Spin conditions in density-matrix bounds: KGe at 3.7 Å, (5e, 8o)

The bond is stretched from 3.09 to 3.7 Å. H is the Coulomb Hamiltonian of 5 electrons in the 8 natural orbitals of a CASSCF/def2-SVP solution, averaged equally over ⁴A₂ and ²B₁, with 23 inner orbitals (12 a₁, 1 a₂, 5 b₁, 5 b₂) kept full. This finite model is defined by its integrals in double precision, and its lower bounds say nothing about the continuum.

Orbitals (C2v labels; main atomic weights; outer means beyond the valence shells):
1 (a₁): Ge 4sσ
2 (a₁): σ; Ge 4p 73%, K 4s 23%
3 (b₁), 4 (b₂): Ge 4pπ
5 (a₁): σ*; K 4s 55%, Ge 4p 27%, non-valence 11%
6 (b₂), 7 (b₁): outer Ge dπ
8 (a₁): outer Ge d

The determinant Φ with occupations |21110000⟩ and unpaired spins up lies at −2674.1636 hartree. E is H's lowest quartet eigenvalue, in millihartree (mEh) from there, and −E will be called the correlation energy. How much does each way of imposing the spin tighten the lower bound, and can the bounds order the quartet and the doublet of this H?

Energy bounds are rounded outwards (lower ones down, upper ones up). The gaps and percentages that follow come from the printed numbers.

⟨H⟩ is linear in the one- and two-electron density matrices (the moments), so its minimum under conditions that every state obeys is a lower bound, here certified in interval arithmetic. The minimizing moments are called the optimum. With annihilators a, occupations n = a†a and their total N, ⟨B†B⟩ ≥ 0 for any linear combination B of monomials aa (D), a†a† (Q) or a†a (G). For aaa (T1) or a†aa (T2), the three-electron terms cancel in ⟨B†B + BB†⟩ ≥ 0. T2′ is ⟨B†B + CC†⟩ ≥ 0, where C is of type a†aa and B adds single annihilators to it.

Full CI (144 ⁴A₂ functions) gives a state Ψ with the leading weights |21110000⟩ 0.963, |11110001⟩ 0.0056, |12100100⟩ 0.0039, |10120100⟩ 0.0038, |12010010⟩ 0.0035, |10210010⟩ 0.0033 and occupations 1.960, 0.998, 0.996, 0.997, 0.015, 0.012, 0.012, 0.010. Ψ proves E ≤ −32.768 and is numerically exact, so a lower bound's gap to that is its own slack. The lowest doublet (²B₁, led by |22100000⟩ 0.892, |20120000⟩ 0.034) is at most −12.615 and the lowest sextet (⁶A₂, led by |11111000⟩ 0.985, |11110001⟩ 0.0047) is at most 217.6.

With only ⟨X(N − 5)⟩ = 0, for X = 1 or a†a, every spin is admitted. ⟨X(S_z − 3/2)⟩ = 0 admits every S ≥ 3/2. ⟨S²⟩ = 15/4 on spin-averaged moments admits mixtures, such as 5/8 doublet and 3/8 sextet (5/8×3/4 + 3/8×35/4 = 15/4). Those trial states give 5/8×(−12.615) + 3/8×217.6 ≈ 73.7, which is above E, so this mixture does no harm. One can also fix ⟨S²⟩ together with any S_z of the quartet. In the top component, S_z = 3/2, which is Ψ's and has 4 ↑ and 1 ↓ electrons, ⟨S₋S₊⟩ = 15/4 − 3/2×5/2 = 0, so ⟨XS₊⟩ = 0 as well.

Lower bounds on E, with gaps over the correlation energy (– was not run):
imposed | moments | DQG | DQG+T1 | DQG+T1+T2′ | seconds | ⟨S²⟩ at DQG
no spin | 352 | −51.02 (56%) | −48.87 (49%) | −33.619 (2.6%) | 0.1/0.2/1.4 | 3.16
S², averaged | 352 | −45.58 (39%) | −42.08 (28%) | −33.595 (2.5%) | 0.1/0.3/1.7 | 3.75
S_z = 3/2 alone | 876 | −34.127 (4.1%) | −33.289 (1.6%) | – | 0.6/1.2 | 3.75
S², S_z = 1/2 | 876 | −42.95 (31%) | −40.15 (23%) | – | 0.6/1.1 | 3.75
S², S_z = 3/2, S₊ | 876 | −34.056 (3.9%) | −33.274 (1.5%) | −32.773 (0.015%) | 0.6/1.2/8.2 | 3.75

The top component closes 90% of the averaged DQG gap. In a true quartet, the projection theorem gives that component's n↑, n↓ = n/2 ± 2/5 ⟨s·S⟩ for an orbital with occupation n and spin s. At the DQG optima (uncertified):
orbital | n↑, n↓ in Ψ | top component | averaged n | averaged ⟨s·S⟩ | implied n↑, n↓
1 | 0.993, 0.967 | 0.992, 0.964 | 1.936 | 0.013 | 0.973, 0.963
2 | 0.984, 0.013 | 0.984, 0.015 | 1.001 | 1.224 | 0.990, 0.011
3 | 0.989, 0.007 | 0.988, 0.007 | 0.992 | 1.235 | 0.990, 0.002
4 | 0.993, 0.004 | 0.990, 0.005 | 0.987 | 1.240 | 0.990, −0.003
5 | 0.010, 0.005 | 0.013, 0.005 | 0.043 | 0.038 | 0.037, 0.006
6 | 0.011, 0.001 | 0.012, 0.001 | 0.016 | 0.002 | 0.009, 0.007
7 | 0.011, 0.001 | 0.011, 0.001 | 0.013 | −0.002 | 0.006, 0.007
8 | 0.009, 0.001 | 0.009, 0.001 | 0.012 | −0.001 | 0.006, 0.006
No quartet has n₄↓ = −0.003.

Even in the top component, the DQG optimum violates T1, for example on orbitals 2 [σ], 4 [Ge 4pπ] and 6 [outer Ge dπ]. For B = a₆↑a₄↑a₂↑ (braces are anticommutators), {B†, B} = n₂↑n₄↑n₆↑ + (1−n₂↑)(1−n₄↑)(1−n₆↑) = 1 − n₂↑ − n₄↑ − n₆↑ + n₂↑n₄↑ + n₂↑n₆↑ + n₄↑n₆↑ has the mean 0.0007 in Ψ, but −0.0011 in that optimum. Alone, this inequality gives E ≥ −34.016, closing 3.1% of the gap.

There too, the DQG optimum violates T2, for example on orbitals 4 [Ge 4pπ] and 6 [outer Ge dπ]. For B = a†₄↓a₆↑a₄↑, {B†, B} = n₄↑(1−n₄↓)n₆↑ + (1−n₄↑)n₄↓(1−n₆↑) = n₄↓ − n₄↑n₄↓ + n₄↑n₆↑ − n₄↓n₆↑ has the mean 0.0009 in Ψ, but −0.0008 in that optimum. Alone, this inequality gives E ≥ −34.019, closing 2.9% of the gap.

With averaged moments, the DQG optimum violates T1, for example on orbitals 2 [σ] and 5 [σ*]. For B = a₅↑a₂↓a₂↑, {B†, B} = n₂↑n₂↓n₅↑ + (1−n₂↑)(1−n₂↓)(1−n₅↑) = 1 − n₂↑ − n₂↓ − n₅↑ + n₂↑n₂↓ + n₂↑n₅↑ + n₂↓n₅↑ has the mean 0.011 in the averaged Ψ, but −0.002 in that optimum.

The doublet is bounded with averaged moments and ⟨S²⟩ = 3/4. With the top component's bounds and the two trial energies, that encloses its height above the quartet.
conditions | doublet ≥ | at least | at most
DQG | −35.7 | −35.7 − (−32.768) = −2.932 | −12.615 − (−34.056) = 21.441
DQG+T1 | −33.3 | −33.3 − (−32.768) = −0.532 | −12.615 − (−33.274) = 20.659
DQG+T1+T2′ | −14.099 | −14.099 − (−32.768) = 18.669 | −12.615 − (−32.773) = 20.158
DQG+T1+T2′ proves that the quartet is the lower of the two in these orbitals, and the last rung pins the splitting to a width of 1.489, or 7.4% of the trial energies' difference.